Building a superpotential for a sum of two powers in four dimensions, one function at a time

In the continuum in four dimensions, H = −∇² + V(r) (ħ = 1, mass ½), with V(r) = r − 0.2/r^(3/2). Bound the lowest level E with ℓ = 0 and with ℓ = 2 by factorizing H. Errors are relative to the kinetic energy.

Bounds are rounded outwards (lower ones down, upper ones up). Errors come from the printed numbers, unless stated otherwise.

For ℓ = 0 and any φ(r), let A = d/dr − 3/(2r) + φ. On reduced radial functions H = A†A + L, where L = V + φ′ + 3φ/r − φ², so E ≥ inf L (Barta), as A†A ≥ 0. If the solution of Au = 0 has a finite norm and energy, it gives the upper bound ⟨L⟩. Maximizing inf L is a convex problem. Of 33 candidate terms, each step adds the one that does best and can be rounded and proved in interval arithmetic, with near ties going to the shorter formula. A few of the others, picked by rank, are compared with it, using unrounded and uncertified optima. The tables give each step's bounds, L at a few radii, and the time to round and prove the lower bound. Errors are measured from the middle of the node count's interval.

1. Alone, 1/√r leaves an error of 68%. Using 1/r^(3/4) instead would make it 1.2 times as large, and using 1/r instead would make it 1.5 times as large. With φ = 1/√r, L = 2.3/r^(3/2) − 1/r + r ≥ 2.07, tightest at r ≈ 1.4. Here u = r^(3/2) exp(−2√r).
2. Adding r/√(25 + r²) removes 96% of the error. That gain would be 99% as large with r/(25 + r²), 78% with 1/(0.5 + r) and under 1% with 1/r. With φ = 0.21/√r + 2.43r/√(25 + r²), L = 0.325/r^(3/2) − 0.0441/r + r + 9.72/√(25 + r²) − 1.0206√r/√(25 + r²) − 5.9049r²/(25 + r²) − 2.43r²/(25 + r²)^(3/2) ≥ 2.735, tightest at r ≈ 1.2 and 3.1. Here u = r^(3/2) exp(−0.42√r − 2.43√(25 + r²)).
3. Adding r e^(−r) removes 86% of the error. That gain would be 98% as large with e^(−2r), 62% with √(0.5 + r) and under 1% with 1/r. With φ = 0.0803/√r + 2.48r/√(25 + r²) + 0.23r e^(−r), L = 0.00075/r^(3/2) − 0.00644809/r + r + 9.92/√(25 + r²) − 0.398288√r/√(25 + r²) − 6.1504r²/(25 + r²) − 2.48r²/(25 + r²)^(3/2) + 0.92e^(−r) − 0.036938√r e^(−r) − 0.23r e^(−r) − 1.1408r²e^(−r)/√(25 + r²) − 0.0529r²e^(−2r) ≥ 2.7568, tightest at r ≈ 1.1 and 2.6.
4. Adding e^(−0.2r) removes 43% of the error. That gain would be 93% as large with a constant. With φ = 0.17/√r + 2.554r/√(25 + r²) + 0.4r e^(−r) − 0.2034e^(−0.2r), φ′ = −0.085/r^(3/2) + 63.85/(25 + r²)^(3/2) + 0.4(1 − r)e^(−r) + 0.04068e^(−0.2r) and L ≥ 2.7584, tightest at r ≈ 1.4 and 2.7.
5. Adding √r removes 86% of the error. That gain would be 80% as large with a constant. With φ = 0.216/√r − 0.25r/√(25 + r²) − 0.049r e^(−r) − 0.5846e^(−0.2r) + 0.98076√r, φ′ = −0.108/r^(3/2) − 6.25/(25 + r²)^(3/2) + 0.049(r − 1)e^(−r) + 0.11692e^(−0.2r) + 0.49038/√r and L ≥ 2.7602, tightest at r ≈ 0.59 and 2.4.

A validated node count gives 2.76049576 < E < 2.76049577, with a kinetic energy near 1.02.
step | lower | error | upper | error | L(0.4) | L(1.1) | L(1.8) | L(2.6) | L(4) | time
1 | 2.07 | 68% | 4.83 | 203% | 6.99 | 2.18 | 2.20 | 2.76 | 4.04 | 5 ms
2 | 2.735 | 2.5% | 2.76137 | 0.086% | 3.343 | 2.737 | 2.752 | 2.745 | 2.776 | 20 ms
3 | 2.7568 | 0.36% | 2.760557 | 0.0060% | 2.7832 | 2.7568 | 2.7595 | 2.7571 | 2.8182 | 60 ms
4 | 2.7584 | 0.21% | 2.760528 | 0.0032% | 2.7638 | 2.7593 | 2.7590 | 2.7585 | 2.7985 | 70 ms
5 | 2.7602 | 0.029% | 2.7604977 | 0.00019% | 2.76333 | 2.76025 | 2.76022 | 2.76021 | 2.76055 | 0.1 s

Refitting without one term multiplies the final unrounded error by ∞ (1/√r), 1.5 (r/√(25 + r²)), 1.6 (r e^(−r)), 9.4 (e^(−0.2r)) and 7.1 (√r). At step 5 the dual optimum (uncertified), the lowest-energy distribution that these terms can't rule out, puts probabilities 0.083, 0.386, 0.527 and 0.004 at r ≈ 0.599, 1.31, 2.43 and 5.62. Its ⟨r⟩ ≈ 1.86 and ⟨V⟩ ≈ 1.74 compare with the true 1.86 and 1.74.

For ℓ = 2, L = V + φ′ + 7φ/r − φ².

1. Alone, 1/√r leaves an error of 33%. Using 1/r^(3/4) instead would make it 1.2 times as large, and using 1/r instead would make it 1.4 times as large. With φ = 2/√r, L = 12.8/r^(3/2) − 4/r + r ≥ 4.1, tightest at r ≈ 2.7. Here u = r^(7/2) exp(−4√r).
2. Adding r/(100 + r²) removes 98% of the error. That gain would be 99% as large with r e^(−0.01r²). With φ = 0.19/√r + 40.27r/(100 + r²), L = 1.035/r^(3/2) − 0.0361/r + r + 322.16/(100 + r²) − 15.3026√r/(100 + r²) − 1702.2129r²/(100 + r²)² ≥ 4.6074, tightest at r ≈ 2.1 and 3.7. Here u = r^(7/2) (100 + r²)^(−20.135) exp(−0.38√r).
3. Adding r e^(−0.25r²) removes 60% of the error. That gain would be 51% as large with r e^(−r). With φ = 0.054/√r + 42.34r/(100 + r²) + 0.0672r e^(−0.25r²), L = 0.151/r^(3/2) − 0.002916/r + r + 338.72/(100 + r²) − 4.57272√r/(100 + r²) − 1877.3556r²/(100 + r²)² + 0.5376e^(−0.25r²) − 0.0072576√r e^(−0.25r²) − 0.0336r²e^(−0.25r²) − 5.690496r²e^(−0.25r²)/(100 + r²) − 0.00451584r²e^(−0.5r²) ≥ 4.6121, tightest at r ≈ 0.93, 2.4 and 4.1.

A validated node count gives 4.6152667 < E < 4.6152668, with a kinetic energy near 1.57.
step | lower | error | upper | error | L(1) | L(2.2) | L(3) | L(4) | L(6) | time
1 | 4.1 | 33% | 5.44 | 53% | 9.80 | 4.30 | 4.13 | 4.60 | 6.20 | 7 ms
2 | 4.6074 | 0.50% | 4.61556 | 0.019% | 4.870 | 4.6076 | 4.6101 | 4.6097 | 4.844 | 20 ms
3 | 4.6121 | 0.20% | 4.615346 | 0.0050% | 4.6127 | 4.6127 | 4.6143 | 4.6124 | 4.764 | 50 ms

At step 3 the dual optimum (uncertified), the lowest-energy distribution that these terms can't rule out, puts probabilities 0.007, 0.584 and 0.409 at r ≈ 0.942, 2.38 and 4.13. Its ⟨r⟩ ≈ 3.09 and ⟨V⟩ ≈ 3.04 compare with the true 3.08 and 3.04.

These factorizations alone put the excitation energy between 1.8516 and 1.8552.